Nine spin-½ electrons on Haldane's sphere at 2l = 9 with V₁ repulsion, total spin 1/2

N = 9 spin-½ electrons share the 10 orbitals of one Landau level on a sphere, a finite shell with l = 9/2. That is one flux quantum above the value 2l = N − 1 of the ferromagnetic ν = 1 state. With n_m the number of pairs of angular momentum 2l − m (spin triplets for odd m, singlets otherwise), and Haldane's pseudopotentials V_m as coefficients,
H = n₁.
Bound the lowest energy E with total spin S = 1/2.

After allowing for any numerical error, bounds are rounded outwards (lower ones down, upper ones up), and the certificate's constant down. Gaps come from the printed numbers, and the shares of the excess are rounded to sum to 100%.

The 10 numbers n_m ≥ 0 sum to 36, of which S(S + 1)/2 + 3N(N − 2)/8 = 24 are triplets. Spread evenly over the pair states they give 9.07, the mean energy of all 27,720 states with S = S_z = 1/2. The best S = 1/2 vector in 3,067 occupation states (0.1 s) gives E ≤ 3.49. Gaps to the upper bound are given as shares of the 5.58 gained below that mean.

Minimizing ⟨H⟩ over mean n_m, under conditions that every state obeys, bounds E from below. The rank-k density multipole has the square G_k = 9 + 2 Σ R_k(m) n_m ≥ 0, where the 6j symbol in R_k(m) = 10(−1)^m{9/2 9/2 9−m; 9/2 9/2 k} makes it a polynomial in x = (9 − m)(10 − m)/49.5 − 1: R₁ = x, R₂ = (99 x² + 2 x − 33)/64. The spin density gives G′_k = 27 + 2 (Σ_triplet − 3 Σ_singlet) R_k n_m ≥ 0.
The G_k with k ≤ 8 leave the bound at the trivial 0.
Each row gives the bound, and the multipole that its minimum violates most (relative to its constant term), both from unrounded n_m.
conditions | E ≥ | gap | worst multipole | time
G_k, k ≤ 8 | 0.00 | 63% | G′₁ = −21 | 1 ms
all G_k, G′_k | 0.45 | 54% | all ≥ 0 | 5 ms

A rounded certificate for the full linear program subtracts
0.4271 G₁ + 0.2121 G₂ + 0.0217 G₅ + 0.1341 G₆ + 0.1325 G₇ + 0.1347 G′₁ + 0.0565 G′₂ + 0.7153 (triplets − 24)
from H, leaving the constant 3.6573 and pair energies ≥ −0.0893. So E ≥ −36·0.0893 + 3.6573 ≥ 0.44. The best trial state's excess of 3.05 over that sits, by unrounded values, in G′₂ (22%), G′₁ (21%), G₂ (20%), G₆ (13%), G₇ (11%) and n₆ (7%), with the other 6% in smaller terms. The unrounded certificate, which isn't printed, proves the stronger 0.45.

For cubic O, O†O + OO† has no three-body part, so it constrains the n_m too. Its positivity for O = a†a†a† (T1: 22 blocks up to 3×3, 30 ms) gives 1.49 (gap 36%). Adding O = a†a†a (T2: 27 blocks up to 10×10, 0.1 s) gives 2.68 (gap 15%). In all, 2.68 ≤ E ≤ 3.49, with the lower bound from the run with T2, whose own certificate isn't printed.

The mean n_m at each optimum, and the structure factor from all the unrounded n_m (uncertified):
m | x | spread evenly | linear program | + T1, T2 | best trial
0 | 0.82 | 4.15 | 5.80 | 4.77 | 4.52
1 | 0.45 | 9.07 | 0.45 | 2.68 | 3.49
2 | 0.13 | 3.27 | 0.85 | 3.03 | 3.21
3 | −0.15 | 6.93 | 17.62 | 13.55 | 12.58
4 | −0.39 | 2.40 | 4.46 | 2.68 | 2.55
5 | −0.60 | 4.80 | 3.74 | 4.82 | 4.57
6 | −0.76 | 1.53 | 0 | 0.94 | 1.06
7 | −0.88 | 2.67 | 1.05 | 2.17 | 2.49
8 | −0.96 | 0.65 | 0.89 | 0.58 | 0.66
9 | −1.00 | 0.53 | 1.13 | 0.78 | 0.87
G_k/9 for k = 1, …, 9, linear program: 0, 0, 2.31, 2.68, 0, 0, 0, 0.66, 0.68.
+ T1, T2: 0.02, 0.20, 1.69, 1.92, 0.63, 0.27, 0.20, 0.56, 0.59.
Best trial: 0.02, 0.32, 1.44, 1.81, 0.64, 0.32, 0.28, 0.60, 0.56.

The same conditions, spin by spin:
S | E ≥ | E ≤
1/2 | 2.68 | 3.49
3/2 | 3.87 | 5.37
5/2 | 5.92 | 7.80
7/2 | 8.80 | 10.43
9/2 | 12.67 | 13.61
So the ground state has S = 1/2. A Zeeman term −B S_z forces S = 9/2 when B > 4.81, and can't when 0 ≤ B < 2.43.